Two-sided bounds on the π ionization energies of NHCHCHCHCHCHCHNH

C₆H₈N₂ is the planar all-trans zigzag NH–CH–CH–CH–CH–CH–CH–NH, numbered 1 to 8 in that order. Its chain bonds lie in the yz plane at ±30° to +y, with the even atoms towards +z, and all its angles are 120°, with the zigzag continued by the H on N1 and the H on N8. Its bonds, and their symmetric copies, are N1–C2 = 1.28, C2–C3 = 1.46, C3–C4 = 1.36, C4–C5 = 1.45, N–H = 1.01 and C–H = 1.09 Å. Ĥ is the Coulomb Hamiltonian of 8 π electrons (50 more are frozen) in 8 orbitals: π₁² π₂² π₃² π₄² of Hartree–Fock (RHF) in cc-pVDZ, and the 4 virtual π combinations closest to the STO-3G space. Its rounded integrals define a finite-basis problem, not the continuum one. Energies are in eV, with totals counted from E(RHF) = −340.719 Eh. The Fock levels are π₁ −13.58 (15% each on C4 and C5), π₂ −12.85 (21% each on C2 and C7), π₃ −11.13 (19% each on N1 and N8), π₄ −8.37 (24% each on C3 and C6), π₅ 3.61 (18% each on C3 and C6), π₆ 6.66 (19% each on C2 and C7), π₇ 9.40 (21% each on C2 and C7) and π₈ 11.10 (21% each on C4 and C5). Percentages are uncertified weights of orbitals on atoms and, below, of vectors in excitations i → a of the RHF determinant (only the largest are listed).

ψ is the lowest of 900 ¹Ag states (in C₂h). Bound the vertical ionization energies I₁ ≤ I₂ ≤ …, counted within each symmetry, to ²Bg and ²Au states of C₆H₈N₂⁺ in the same orbitals, with trial spaces of up to n + 1 holes and n particles (1h, 2h1p, …) and sharp floors under higher levels. Bounds are rounded outwards. Widths are taken from the printed bounds; other table entries, intermediate steps and diagnostics use unrounded values.

As exceptions, the intervals for I + ε and comparisons between bounds come from the printed numbers. In the tables, the Ritz value θ₁ is an upper bound, and so is rounded up.

A converged Temple bound fixes ψ's energy at −2.9647. Counted from there, Ritz values θ_j are upper bounds on I_j. Let W be the Gram matrix of their residuals, with W₁₁ = σ₁². Let β_m be level m + 1, rounded down after an untimed diagonalization and proved by a Cholesky factorization, so that I_(m+1) ≥ β_m. If θ_m < β_m, the eigenvalues of the m×m matrix θ_j δ_jk − W_jk/√((β_m − θ_j)(β_m − θ_k)) are lower bounds on I₁ to I_m (Lehmann; Temple for m = 1).

²Bg has 1176 states, beginning with 85% π₄ hole, 64% π₂ hole, 29% π₄² → π₆ and 18% π₁ π₄ → π₅, and β₁ = 12.12, β₂ = 15.09 and β₃ = 16.29. The bare π₄ hole has θ = 8.375 + 2.965, and 19% of its variance is from 2h1p terms; its largest part is 7.0% π₂ π₃ π₄ → π₆ π₇. At 3h2p, θ₁ = 8.749, θ₂ = 12.575, W₁₁ = 7.593, W₂₂ = 11.71 and |W₁₂| = 0.3174. Temple gives I₁ ≥ 8.749 − 7.593/(12.12 − 8.749) ≈ 6.49. For m = 2 the diagonal is 8.749 − 7.593/6.341 = 7.55 and 12.575 − 11.71/2.515 = 7.92, and the coupling 0.3174/√(6.341×2.515) = 0.0795, so I₁ ≥ 7.53 and I₂ ≥ 7.93.
space | size | ms | θ₁ | σ₁ | I₁ ≥ (m = 1) | I₁ ≥ (m = 2) | I₁ ≥ (m = 3) | I₂ without β₁
1h | 2 | 4 | 11.34 | 7.33 | −57.49 | – | – | ≤ 15.82
2h1p | 34 | 5 | 10.55 | 6.55 | −16.66 | −27.68 | – | [1.14, 14.14]
3h2p | 206 | 10 | 8.75 | 2.76 | 6.49 | 7.53 | −140 | [7.93, 12.58]
4h3p | 588 | 31 | 8.64 | 2.06 | 7.42 | 7.97 | 8.07 | [10.87, 12.23]
5h4p | 970 | 120 | 8.541 | 0.502 | 8.470 | 8.502 | 8.507 | [11.99, 12.14]
6h5p | 1142 | 190 | 8.538 | 0.296 | 8.513 | 8.524 | 8.526 | [12.105, 12.125]
At 4h3p, m = 3 is 2.1 times as tight as Temple. At 3h2p, m = 3 is 66 times looser than Temple.

²Au has 1176 states, beginning with 72% π₃ hole, 66% π₁ hole, 57% π₄² → π₅ and 17% π₂ π₄ → π₅, and β₁ = 12.69, β₂ = 13.47 and β₃ = 15.74. The bare π₃ hole has θ = 11.131 + 2.965, and 18% of its variance is from 2h1p terms; its largest part is 7.4% π₁ π₃ π₄ → π₅ π₈. At 3h2p, Temple gives I₁ ≥ 11.154 − 3.174²/(12.69 − 11.154) ≈ 4.59.
space | size | ms | θ₁ | σ₁ | I₁ ≥ (m = 1) | I₁ ≥ (m = 2) | I₁ ≥ (m = 3) | I₂ without β₁
1h | 2 | 4 | 14.10 | 7.29 | – | – | – | ≤ 16.55
2h1p | 34 | 5 | 12.79 | 6.37 | – | – | −258 | [−33.53, 14.87]
3h2p | 206 | 7 | 11.16 | 3.17 | 4.59 | −25.71 | −9.41 | [8.42, 13.16]
4h3p | 588 | 43 | 10.91 | 2.00 | 8.66 | 5.60 | 9.97 | [11.26, 12.82]
5h4p | 970 | 170 | 10.814 | 0.666 | 10.576 | 10.646 | 10.718 | [12.50, 12.71]
6h5p | 1142 | 280 | 10.806 | 0.283 | 10.763 | 10.775 | 10.789 | [12.658, 12.696]
At 6h5p, m = 3 is 2.5 times as tight as Temple. At 3h2p, m = 2 is 5.6 times looser than Temple.

The best bounds, including those from β, compare with Koopmans' theorem (ε is the Fock level, as rounded) as follows, for the distinct tabulated levels enclosed to within 2 eV:
state | largest part | I | width/I | Koopmans' −ε | I + ε
1 ²Bg | 85% π₄ hole | [8.526, 8.538] | 0.14% | 8.37 | [0.156, 0.168]
1 ²Au | 72% π₃ hole | [10.789, 10.806] | 0.16% | 11.13 | [−0.341, −0.324]
2 ²Bg | 64% π₂ hole | [12.12, 12.125] | 0.041% | 12.85 | [−0.730, −0.725]
2 ²Au | 66% π₁ hole | [12.69, 12.696] | 0.047% | 13.58 | [−0.890, −0.884]